Local energies for the three-state quantum Potts model on a star with three arms

The bonds ⟨ij⟩ are 1–2, 1–3, 1–4. Each site has one of three colours. A bond with equal colours has energy J, and each change of one site's colour has amplitude −h. Enclose the lowest eigenvalue E₀ for
  (a) J = −4; h = 1
  (b) J = 2; h = 3

Bounds are rounded outwards (lower ones down, upper ones up). Percentages come from the rounded numbers as printed.

(a) No off-diagonal element is positive, so by Perron–Frobenius some ground state is nonnegative and has every symmetry. Up to the site permutations (2 3 4) and (2 3), and renaming the colours, the amplitudes (with their weights) are ψ₁ on AAAA (3), ψ₂ on AAAB (18), ψ₃ on AABB (18), ψ₄ on AABC (18), ψ₅ on ABBB (6), ψ₆ on ABBC (18). The weight w counts the configurations that share an amplitude. H is symmetric for the squared norm Σ wψ², and ⟨H⟩ = Σ wψ(Hψ)/Σ wψ². On the amplitudes, H acts as
  (Hψ)₁ = −12ψ₁ − 6ψ₂ − 2ψ₅
  (Hψ)₂ = −ψ₁ − 9ψ₂ − 3ψ₃ − 2ψ₄ − ψ₆
  (Hψ)₃ = −3ψ₂ − 4ψ₃ − 2ψ₄ − ψ₅ − 2ψ₆
  (Hψ)₄ = −2ψ₂ − 2ψ₃ − 6ψ₄ − 2ψ₆
  (Hψ)₅ = −ψ₁ − 3ψ₃ − ψ₅ − 3ψ₆
  (Hψ)₆ = −ψ₂ − 2ψ₃ − 2ψ₄ − ψ₅ − 2ψ₆
The row sums are −20, −16, −12, −12, −8, −8, so E₀ ≥ −20 (Gershgorin).

For any positive ψ, the lowest level is a weighted average of the entry-by-entry ratios Hψ/ψ, as the overlap of ψ with that nonnegative ground state shows. So the least ratio is a lower bound (Barta), while ⟨H⟩ is an upper bound. ψ = (5, 2, 1, 1, 1, 1) gives Hψ = (−74, −29, −15, −14, −12, −9), with ratios −14.8, −14.5, −15, −14, −12, −9. The least gives E₀ ≥ −15, and ⟨H⟩ = (−1110 − 1044 − 270 − 252 − 72 − 162)/(75 + 72 + 18 + 18 + 6 + 18) = −970/69 ≤ −14.0579.

ψ = (16, 6, 3, 3, 3, 2) gives Hψ = (−234, −87, −43, −40, −34, −25), with ratios of about −14.625, −14.5, −14.33, −13.33, −11.33, −12.5. The least gives E₀ ≥ −117/8 = −14.625, and ⟨H⟩ = (−11232 − 9396 − 2322 − 2160 − 612 − 900)/(768 + 648 + 162 + 162 + 54 + 72) = −4437/311 ≤ −14.2668.

ψ = (74, 26, 12, 11, 10, 7) gives Hψ = (−1064, −373, −172, −156, −141, −96), with ratios of about −14.38, −14.35, −14.33, −14.18, −14.1, −13.71. The least gives E₀ ≥ −532/37 ≥ −14.3784, and ⟨H⟩ = (−236208 − 174564 − 37152 − 30888 − 8460 − 12096)/(16428 + 12168 + 2592 + 2178 + 600 + 882) ≤ −14.3298.

Hence −14.3784 ≤ E₀ ≤ −14.3298, a gap of 2.1% of the trial energy's depth below the best unsymmetrized configuration (at −12). Numerically (uncertified) E₀ ≈ −14.3317, so the lower bound has 96% of the slack.

(b) Now
  (Hψ)₁ = 6ψ₁ − 18ψ₂ − 6ψ₅
  (Hψ)₂ = −3ψ₁ + ψ₂ − 9ψ₃ − 6ψ₄ − 3ψ₆
  (Hψ)₃ = −9ψ₂ + 2ψ₃ − 6ψ₄ − 3ψ₅ − 6ψ₆
  (Hψ)₄ = −6ψ₂ − 6ψ₃ − 4ψ₄ − 6ψ₆
  (Hψ)₅ = −3ψ₁ − 9ψ₃ − 3ψ₅ − 9ψ₆
  (Hψ)₆ = −3ψ₂ − 6ψ₃ − 6ψ₄ − 3ψ₅ − 6ψ₆
The row sums are −18, −20, −22, −22, −24, −24, so E₀ ≥ −24.

ψ = (15, 16, 18, 18, 20, 20) gives Hψ = (−318, −359, −396, −396, −447, −444), with ratios of about −21.2, −22.44, −22, −22, −22.35, −22.2. The least gives E₀ ≥ −359/16 = −22.4375, and ⟨H⟩ = (−14310 − 103392 − 128304 − 128304 − 53640 − 159840)/(675 + 4608 + 5832 + 5832 + 2400 + 7200) ≤ −22.1414.

ψ = (40, 44, 49, 49, 55, 55) gives Hψ = (−882, −976, −1087, −1084, −1221, −1215), with ratios of about −22.05, −22.18, −22.18, −22.12, −22.2, −22.09. The least gives E₀ ≥ −111/5 = −22.2, and ⟨H⟩ = (−105840 − 772992 − 958734 − 956088 − 402930 − 1202850)/(4800 + 34848 + 43218 + 43218 + 18150 + 54450) ≤ −22.1428.

Hence −22.2 ≤ E₀ ≤ −22.1428, a gap of 0.26% of the trial energy's depth below the best unsymmetrized configuration (at 0). Numerically E₀ ≈ −22.1429, so the lower bound has over 99% of the slack.